An infinite square sheet of Br, with a cell of 4.8 bohr and model ions

The sheet has two perpendicular axes of 4.8 bohr, and each cell holds Br at (0, 0, 0), given as two fractions of those axes and a height z in bohr. The atoms are clamped model ions, with Z = 7, r_c = 0.8 for Br. They repel as point charges, and attract an electron by −Z[erf(2r/r_c + 2) + erf(2r/r_c − 2)]/2r. Electrons, N = 7 per cell, move in all of three-dimensional space with kinetic energy p²/2 and repulsion 1/r (atomic units). Bound the ground-state energy per cell, e, in the limit of large periodic supercells. Then do the same for a second geometry (triangular sheet), with N = 7. That sheet has two axes of 5 bohr at 120°, and each cell holds Br at (0, 0, 0), given as two fractions of those axes and a height z in bohr.

Bounds are rounded outwards (lower ones down, upper ones up). Gaps, percentages and bounds on energy differences come from the printed numbers.

From below. Replace the repulsion by erf(r/s)/r with s = 1.4, which is smaller and has a positive Fourier transform. Its energy then lies above its tangent at any reference charge (Onsager). Neutralize each ion by Gaussian clouds ∝ exp(−r²/w²), with the charges 7 (w = 1.7). The electrons become independent, and a cloud of charge q adds q erf(r/√(w² + s²))/r to its ion's potential, which makes it short-ranged:

r | 0.4 | 0.8 | 2 | 3 | 4
Br | 2.2 | −0.94 | −0.70 | −0.13 | −0.018

The constants per cell are −N/(s√π) = −2.821 for the electrons' self-energy, −9.937 for the clouds', and 0.308 from the leftover repulsions Σqq′ erfc(d/√(w² + w′² + s²))/d between sites at distance d. They come from these pairs, at unrounded d:

pair | d | number per cell | energy
Br–Br | 4.800 | 2 | 0.300
Br–Br | 6.788 | 2 | 0.008
others | – | – | 1×10⁻⁵

Neumann walls can only lower the levels, so cut space at a centred slab of thickness 10. Outside it the potential exceeds −0.0020, so nothing there lies below the Fermi level, −0.137. Each screened ion's potential is negative from the walls on, so adding its mirror images lowers the potential inside and makes it periodic. Those bands are certified with 896 cosine and plane waves, where a Schur complement for the others costs 0.0048, and on 100 k-points, where concavity in k costs 0.030. With both allowances they sum to at least −2.954, and the occupied ones, with all but the farthest waves' part of that complement, are:

band | parity | near k = 0 | sampled range | electrons | energy
1 | even in z | −0.853 | −0.853 to −0.683 | 2 | −1.550
2 | even in z | −0.095 | −0.431 to −0.095 | 1.92 | −0.649
3 | even in z | −0.091 | −0.359 to −0.035 | 1.08 | −0.253
4 | odd in z | −0.309 | −0.309 to −0.156 | 2 | −0.471
The energies total −2.923. Concavity, the farthest waves and rounding take off another 0.031.

From above. Take Bloch orbitals that vanish on the walls (827 waves, periodic parts frozen around each of 36 k-points). Confining the electric field to the slab can only raise its energy (Thomson), which bounds the electrostatics by an Ewald sum over mirror images, whose cores only repel. The freezing damps exchange at separation r by no more than a factor 1 − (r/15)², and what lies beyond is negative and dropped.

trial state | kinetic | ions and Hartree ≤ | exchange ≤ | e ≤ | time
unpolarized | 4.418 | −15.170 | −2.326 | −13.07 | 8 s

The lower bound depends on the clouds as follows, each with its own s. The sums list the three constants in the order above, and gaps are relative to the trial state's exchange energy.

clouds | s | constants + bands | e ≥ | gap to −13.07, over 2.326 | time
points (w = 0) | 2.2 | −1.795 − 12.566 + 0.042 − 2.938 | −17.26 | 180% | 0.9 s
7 (w = 1.7) | 1.4 | −2.821 − 9.937 + 0.308 − 2.954 | −15.41 | 101% | 0.9 s

At fixed clouds, s trades two losses, measured here in the best trial state: the dropped repulsion erfc(r/s)/r, mirror images included, and the energy of the density's fluctuations about its mean.

s | dropped repulsion | fluctuations | constants + bands | e ≥
0.63 | 0.216 | 4.13 | −6.269 − 11.123 + 0.130 − 0.760 | −18.03
0.98 | 0.531 | 2.09 | −4.030 − 10.648 + 0.186 − 1.384 | −15.88
1.4 | 1.09 | 1.12 | −2.821 − 9.937 + 0.308 − 2.954 | −15.41
1.8 | 1.79 | 0.701 | −2.194 − 9.205 + 0.506 − 4.874 | −15.77
2.1 | 2.41 | 0.519 | −1.881 − 8.660 + 0.721 − 6.465 | −16.29

The walls can also be moved in. The spreads are the electrons' uncertified rms z.

slab | potential outside ≥ | e ≥ (Neumann) | spread | e ≤ (Dirichlet) | spread
6 | −0.14 | −15.58 | 1.22 | −12.84 | 1.08
8 | −0.019 | −15.43 | 1.20 | −13.04 | 1.19
10 | −0.0020 | −15.41 | 1.19 | −13.07 | 1.23

So −15.41 ≤ e ≤ −13.07, a gap of 0.334 per electron. Per cell it is 101% of the trial exchange energy and 18% of the upper bound's size. Narrowing the slab to 6 costs 0.17 below and 0.23 above. At s = 1.4 the two losses make up 46.6% and 47.9% of the gap, and the band sum's allowances 1.5%, which leaves 4.0% for the rest.

The second sheet. With s = 1.3 and the clouds 7 (w = 1.7), the pair terms include 0.284 from 3 Br–Br at 5.000. In a slab of 10, the floor outside is −0.0014 and the bands fill to −0.0844:

band | parity | near k = 0 | sampled range | electrons | energy
1 | even in z | −0.799 | −0.799 to −0.645 | 2 | −1.414
2 | even in z | 0.035 | −0.380 to 0.035 | 1.81 | −0.524
3 | even in z | 0.035 | −0.274 to 0.035 | 1.19 | −0.190
4 | odd in z | −0.272 | −0.272 to −0.126 | 2 | −0.367
The energies total −2.495. Concavity, the farthest waves and rounding take off another 0.022.

trial state | kinetic | ions and Hartree ≤ | exchange ≤ | e ≤ | time
unpolarized | 4.418 | −15.158 | −2.309 | −13.04 | 8 s

clouds | s | constants + bands | e ≥ | gap to −13.04, over 2.309 | time
points (w = 0) | 2.2 | −1.795 − 12.566 + 0.038 − 2.939 | −17.27 | 183% | 0.8 s
7 (w = 1.7) | 1.3 | −3.038 − 10.115 + 0.284 − 2.517 | −15.39 | 102% | 0.9 s

s | dropped repulsion | fluctuations | constants + bands | e ≥
0.59 | 0.189 | 4.55 | −6.694 − 11.168 + 0.126 − 0.713 | −18.45
0.91 | 0.458 | 2.37 | −4.340 − 10.754 + 0.175 − 1.200 | −16.12
1.3 | 0.950 | 1.30 | −3.038 − 10.115 + 0.284 − 2.517 | −15.39
1.6 | 1.45 | 0.891 | −2.468 − 9.573 + 0.422 − 3.897 | −15.52
2 | 2.24 | 0.586 | −1.975 − 8.840 + 0.700 − 5.993 | −16.11

slab | potential outside ≥ | e ≥ (Neumann) | spread | e ≤ (Dirichlet) | spread
6 | −0.12 | −15.56 | some at the floor | −12.80 | 1.08
8 | −0.015 | −15.41 | 1.24 | −13.02 | 1.19
10 | −0.0014 | −15.39 | 1.22 | −13.04 | 1.23

So −15.39 ≤ e ≤ −13.04, a gap of 0.336 per electron. Per atom, the second energy minus the first lies between −2.32 and 2.37, though the upper bounds alone differ by 0.03.